Testing the harmonic approximation for a Coulomb potential with a 1/r⁴ core in three dimensions

A particle in three dimensions has H = −∇² + V with V = 4/r⁴ − 8/r (ħ²/2m = 1). E₀ is its lowest energy with angular momentum ℓ = 2. Let C be the estimate of E₀ from the harmonic approximation at the minimum of V + 6/r², the effective potential of the reduced radial equation. Prove or refute the claim E₀ ≥ C.

Bounds are rounded outwards (lower ones down, upper ones up), and in the proof C is rounded towards E₀. Gaps and percentages come from the rounded numbers as printed.

Writing ψ = r²Yf(r), with Y a spherical harmonic, makes f a radial function in 7 dimensions, with ∇²f = f″ + 6f′/r and weight r⁶.

With the centrifugal term, −8/r + 6/r² + 4/r⁴ has its least value −9/4 at r = 2, where its second derivative in r is 3/2. So C = −9/4 + √(3/4) = √3/2 − 9/4 > −1.384.

Take f = φ = r^(3/2) e^(−3r/2), so that f′/φ = 3/(2r) − 3/2. Averaging over the normalized φ², ⟨rⁿ⁺¹⟩/⟨rⁿ⟩ = (n + 10)/3, so ⟨1/r⁴⟩ = 3/112, ⟨1/r²⟩ = 1/8 and ⟨1/r⟩ = 1/3. Then
  kinetic = ⟨9/4 − 9/(2r) + 9/(4r²)⟩ = 9/4 − 3/2 + 9/32 = 33/32
  potential = ⟨−8/r + 4/r⁴⟩ = −8/3 + 3/28 = −215/84
and E₀ ≤ 33/32 − 215/84 = −1027/672 < −1.528. That is less than C, so the claim is false.

A valid lower bound. For real W(r), integrating ‖f′ + Wf‖² by parts gives H = A†A + U, with A = d/dr + W and U = V + div W − W², where div W = W′ + 6W/r (it is enough to treat f that vanish near r = 0). As A†A ≥ 0, E₀ ≥ inf U, and a number lies under U if the difference can be written with no negative term. With W = a, U = −a² + (6a − 8)/r + 4/r⁴, and inf U is largest near a = 1.17. For W = 5/4,
  div W = 15/(2r) and W² = 25/16
  U = −25/16 − 1/(2r) + 4/r⁴
  r⁴(U + 27/16) = r⁴/8 − r³/2 + 4 = (r − 3)²(r²/8 + r/4 + 3/8) + 5/8 ≥ 0
so E₀ ≥ −27/16 > −1.688.

So −1.688 ≤ E₀ ≤ −1.528, a gap of 10% of the binding energy. Numerically (uncertified) E₀ ≈ −1.5376. On the same scale the lower bound misses it by 9.8%, and the upper by 0.62%. C ≈ −1.3840 lies above the numerical E₀ by 10% of that scale.